Casimir bounds for spins 1 on an edge-capped tetrahedron

All 5 sites have spin s = 1. H = Σ J Sᵢ·Sⱼ over 8 bonds:
J = 3 on 1–2, 1–5, 2–5
J = 2 on 1–3, 1–4, 2–3, 2–4, 3–4
Bound E₀, the lowest of its 243 energies, by splitting H into solvable pieces.

Bounds are rounded outwards (lower ones down, upper ones up). Gaps come from the printed bounds.

If H is a sum of pieces, E₀ is at least the sum of their lowest eigenvalues. S(A) sums the spins on the sites A, so S(A)² = Σ s(s+1) + 2Σ Sᵢ·Sⱼ. Two such spins of sizes a and b, coupled to c (written a ⊗ b → c), have S(A)·S(B) = [c(c+1) − a(a+1) − b(b+1)]/2. Images are under the 4 symmetries generated by (3 4) and (1 2).

Minimizing each bond, E₀ ≥ −3×3×1×(1 + 1) − 5×2×1×(1 + 1) = −38. That would need S₁·S(2,3,4,5) = −4×2 = −8, below its minimum −5.

A star is a site with some of its neighbours. A linear program shares the couplings among stars:
  1.5 S₁·S(2,3,4,5) ≥ −1.5×1×(4 + 1) = −7.5; likewise S₂·S(1,3,4,5)
  0.5 S₃·S(1,4) ≥ −0.5×1×(2 + 1) = −1.5; likewise S₃·S(2,4), S₄·S(1,3) and S₄·S(2,3)
  1.5 S₅·S(1,2) ≥ −1.5×1×(2 + 1) = −4.5
Pairs in several pieces get their full J: 2×1.5 = 3 on 1–2, 1–5; 1.5 + 0.5 = 2 on 1–3; 4×0.5 = 2 on 3–4 (and pairs equivalent by symmetry). So E₀ ≥ −2×7.5 − 4×1.5 − 4.5 = −25.5. No weights do better: ⟨Sᵢ·Sⱼ⟩ = −1.5 on 1–2, 1–5, 2–5; −1 on 1–3, 1–4, 2–3, 2–4; −2 on 3–4 obeys all such inequalities at this energy. But it makes S(1,2,3,4)² = 8 + 2×(−1.5 − 4×1 − 2) = −7, below its minimum 0.

Adding triangles and tetrahedra:
  S(1,2,3,4)² ≥ 0
  0.5 S(1,2,5)² ≥ 0
  2 S₅·S(1,2) ≥ −2×1×(2 + 1) = −6
Pairs in several pieces get their full J: 2 + 1 = 3 on 1–2, 1–5. Subtract the squares' s(s+1) terms, 5.5×2 = 11. So E₀ ≥ −6 − 11 = −17. Bicliques such as S(1,2)·S(3,4,5) gain nothing.

S(A)², S(B)² and S(A)·S(B) commute, so mixed pieces are solvable too, bonded or not:
  (4/3) S₁·S(2,3,4,5) + (1/3) S(2,3,4,5)² is least at 1 ⊗ 2 → 1: (4/3)×(−3) + (1/3)×6 = −2 [2 images]
  S₅·S(1,2) + (1/6) S(1,2)² is least at 1 ⊗ 2 → 1: (−3) + (1/6)×6 = −2
  −(4/3) S₅·S(3,4) + (1/3) S(3,4)² is least at 1 ⊗ 2 → 3: −(4/3)×2 + (1/3)×6 = −2/3
Pairs in several pieces get their full J: 2×4/3 + 1/3 = 3 on 1–2; 4/3 + 2/3 = 2 on 1–3; 4/3 + 1 + 2/3 = 3 on 1–5; 3×2/3 = 2 on 3–4; 2×2/3 − 4/3 = 0 on 3–5 (and pairs equivalent by symmetry). Subtract the squares' s(s+1) terms, (11/3)×2 = 22/3. So E₀ ≥ −2×2 − 2 − 2/3 − 22/3 = −14.

Any state's mean energy bounds E₀ from above. A collinear state with 3, 4, 5 down frustrates 1–2, 3–4 and gives −2×3 − 4×2 + 2 + 3 = −9. In a coupled state Sᵢ acts as gᵢS(A) (projection theorem), with g = 1 at first. Joining A to B adds the energy K times the product S(A)·S(B), where K = Σ J gᵢgⱼ over the bonds between them:
  Align S(1,2) to 2: g = 1/2, inner bonds 3×1 = 3.
  S₃ with S₄, 1 ⊗ 1 → 1: product (2 − 2 − 2)/2 = −1, K = 2, energy −2; g scales by 1/2 and 1/2.
  S(3,4) with S₅, 1 ⊗ 1 → 2: product (6 − 2 − 2)/2 = 1, K = 0, energy 0; g scales by 1/2 and 1/2.
  S(1,2) with S(3,4,5), 2 ⊗ 2 → 0: product (0 − 6 − 6)/2 = −6, K = 4×2×(1/4)×(1/2) + 2×3×(1/2)×(1/2) = 2.5, energy −15.
So E₀ ≤ 3 − 2 − 15 = −14, with S = 0.

method | certified E₀ | relative gap to −14.000
8 bonds | ≥ −38.000 | 171%
+ 31 stars | ≥ −25.500 | 82%
+ 6 triangles and tetrahedra | ≥ −17.000 | 21%
+ 6 bicliques | ≥ −17.000 | 21%
4 pieces as above | ≥ −14.000 | 0
SDP, ⟨O†O⟩ ≥ 0 for O linear in the spins (5 moments, <0.1 s) | ≥ −18.001 | 29%
SDP, O quadratic (27 moments, <0.1 s) | ≥ −14.129 | 0.92%
collinear | ≤ −9.000 | 36%
coupled | ≤ −14.000 | 0

The bounds meet: E₀ = −14 exactly, and the coupled state minimizes every piece of the last split at once.